When does the well e^(−r) + e^(−8r) first bind in the s wave? Pointwise and averaged bounds

Take H = −∇² − g v(r) (ħ = 1, mass ½) in the continuum in three dimensions, with v(r) = e^(−r) + e^(−8r). Bound states with ℓ = 0 appear at g = g₁, g₂, …. Write the radial function at zero energy as f/r, and bound g₁ by iterating from f₀ = 1. Compare the start 1 − e^(−2r), and the case of v multiplied by e^(−r).

Bounds are rounded outwards (lower ones down, upper ones up), and Temple's parameter ρ is rounded down. Errors and gaps come from the printed numbers.

Let h = Gf be the bounded solution of −h″ = v f with h(0) = 0. G has a positive kernel and eigenvalues 1/gⱼ, so g₁ lies between the extremes of f/Gf for any positive f (Collatz–Wielandt). Put fₙ₊₁ = Gfₙ.

v f₀ = e^(−r) + e^(−8r)
f₁ = 65/64 − e^(−r) − e^(−8r)/64
f₀/f₁ has its minimum 1/(65/64) = 64/65 ≈ 0.98462 at r = ∞, and diverges at r = 0. Indeed f₀ − (64/65)f₁ = z(64 + z⁷)/65 ≥ 0, with z = e^(−r).
v f₁ = 65e^(−r)/64 − e^(−2r) + 65e^(−8r)/64 − 65e^(−9r)/64 − e^(−16r)/64
f₂ = 1020403/1327104 − 65e^(−r)/64 + e^(−2r)/4 − 65e^(−8r)/4096 + 65e^(−9r)/5184 + e^(−16r)/16384
f₁/f₂ has its minimum (65/64)/(1020403/1327104) = 1347840/1020403 ≈ 1.3209 at r = ∞, and has its maximum, from the slopes, (9/8)/(4873/9216) = 10368/4873 ≈ 2.1276 at r = 0. Then f₃ and f₄ are found in the same way, but not written out.

G is symmetric, so aᵢ₊ⱼ = ∫₀^∞ v fᵢ fⱼ dr depends only on i + j, and each aₖ/aₖ₊₁ is a Rayleigh quotient above g₁.
a₀ = 1 + 1/8 = 9/8 = 1.125
a₁ = 65/64 − 1/2 + 65/512 − 65/576 − 1/1024 = 4873/9216 ≈ 0.5287543, a₀/a₁ = 10368/4873 ≈ 2.127642
a₂ = 8821823/25067520 ≈ 0.3519224, a₁/a₂ = 13254560/8821823 ≈ 1.502474
a₃ ≈ 0.2429649, a₂/a₃ ≈ 1.448450
a₄ ≈ 0.1687271, a₃/a₄ ≈ 1.439987

Temple's inequality needs a number ρ ≤ g₂. Here Tr G = ∫ r v dr = 65/64 ≈ 1.0156, so g₁ ≤ a₁/a₂ ≤ 1.503 gives g₂ ≥ 1/(65/64 − 1/1.503) ≥ 2.85. With ρ = 2.85, g₁ ≥ (ρaₖ₊₁ − aₖ)/(ρaₖ₊₂ − aₖ₊₁) if the numerator is positive, and k = 0 gives about 0.381950/0.474225. The row for fₙ gives the extremes of fₙ₋₁/fₙ, and then Temple's lower and Rayleigh's upper bound from the unrounded moments up to a₂ₙ, each pair with its relative gap.

iterate | least ratio | greatest | gap/g₁ | Temple | Rayleigh | gap/g₁
f₁ | 0.98 | none | open | 0.80 | 1.503 | 49%
f₂ | 1.32 | 2.13 | 56% | 1.4313 | 1.4400 | 0.60%
f₃ | 1.411 | 1.503 | 6.4% | 1.43789 | 1.438183 | 0.020%
f₄ | 1.4326 | 1.449 | 1.1% | 1.4381063 | 1.4381171 | 0.00075%

A validated node count gives 1.43811455 < g₁ < 1.43811456, and g₂ ≈ 7.451. Measured from the middle of that interval, the last step divided the least ratio's error by 4.9 and Rayleigh's by 27. Knowing g₂ ≥ 7.45 would raise Temple's bound at f₂ to 1.43795, and cut its error from 0.47% to 0.011%.

Starting instead from f₀ = 1 − e^(−2r):
v f₀ = e^(−r) − e^(−3r) + e^(−8r) − e^(−10r)
f₁ = 12881/14400 − e^(−r) + e^(−3r)/9 − e^(−8r)/64 + e^(−10r)/100
f₀/f₁ has its minimum 1/(12881/14400) = 14400/12881 ≈ 1.1179 at r = ∞, and has its maximum, from the slopes, 2/(83/120) = 240/83 ≈ 2.8916 at r = 0. Indeed f₀ − (14400/12881)f₁ = z(1 − z)(14400 + 1519z − 81z² − 81z³ − 81z⁴ − 81z⁵ − 81z⁶ + 144z⁷ + 144z⁸)/12881 ≥ 0, with z = e^(−r).
v f₁ = 12881e^(−r)/14400 − e^(−2r) + e^(−4r)/9 + 12881e^(−8r)/14400 − 65e^(−9r)/64 + 109e^(−11r)/900 − e^(−16r)/64 + e^(−18r)/100
f₂ = 524988679/802897920 − 12881e^(−r)/14400 + e^(−2r)/4 − e^(−4r)/144 − 12881e^(−8r)/921600 + 65e^(−9r)/5184 − 109e^(−11r)/108900 + e^(−16r)/16384 − e^(−18r)/32400
f₁/f₂ has its minimum (12881/14400)/(524988679/802897920) ≈ 1.3680 at r = ∞, and has its maximum, from the slopes, (83/120)/(14593/33792) = 116864/72965 ≈ 1.6016 at r = 0.
a₀ = 1 − 2/3 + 1/5 + 1/8 − 1/5 + 1/12 = 13/24 ≈ 0.5416667
a₁ ≈ 0.3590879, a₀/a₁ ≈ 1.508451
a₂ ≈ 0.2474698, a₁/a₂ ≈ 1.451037
So a₁/a₂ gives g₁ ≤ 1.452, an error of 0.97% instead of 4.5%, and f₁/f₂ lies between 1.368 and 1.61, a gap of 17% instead of 56%.

For v multiplied by e^(−r), from f₀ = 1:
v f₀ = e^(−2r) + e^(−9r)
f₁ = 85/324 − e^(−2r)/4 − e^(−9r)/81
f₀/f₁ has its minimum 1/(85/324) = 324/85 ≈ 3.8118 at r = ∞, and diverges at r = 0. Indeed f₀ − (324/85)f₁ = z²(81 + 4z⁷)/85 ≥ 0, with z = e^(−r).
v f₁ = 85e^(−2r)/324 − e^(−4r)/4 + 85e^(−9r)/324 − 85e^(−11r)/324 − e^(−18r)/81
f₂ = 863641/16936128 − 85e^(−2r)/1296 + e^(−4r)/64 − 85e^(−9r)/26244 + 85e^(−11r)/39204 + e^(−18r)/26244
f₁/f₂ has its minimum (85/324)/(863641/16936128) = 4443120/863641 ≈ 5.1446 at r = ∞, and has its maximum, from the slopes, (11/18)/(9403/128304) = 78408/9403 ≈ 8.3386 at r = 0.
a₀ = 1/2 + 1/9 = 11/18 ≈ 0.6111111
a₁ = 85/648 − 1/16 + 85/2916 − 85/3564 − 1/1458 = 9403/128304 ≈ 0.07328688, a₀/a₁ = 78408/9403 ≈ 8.338615
a₂ ≈ 0.0124142155, a₁/a₂ ≈ 5.903465
a₃ ≈ 0.00218756418, a₂/a₃ ≈ 5.674903
a₄ ≈ 0.000388051767, a₃/a₄ ≈ 5.637300
Tr G = 85/324 ≈ 0.26235 and g₁ ≤ a₁/a₂ ≤ 5.904 allow ρ = 10.7. Temple's quotient at f₂ is about 0.0109927/0.00196459, so the moments give 5.595 ≤ g₁ ≤ 5.6373, while f₁/f₂ lies between 5.14 and 8.34. These gaps are 0.75% and 57% of the node count's g₁ ≈ 5.629.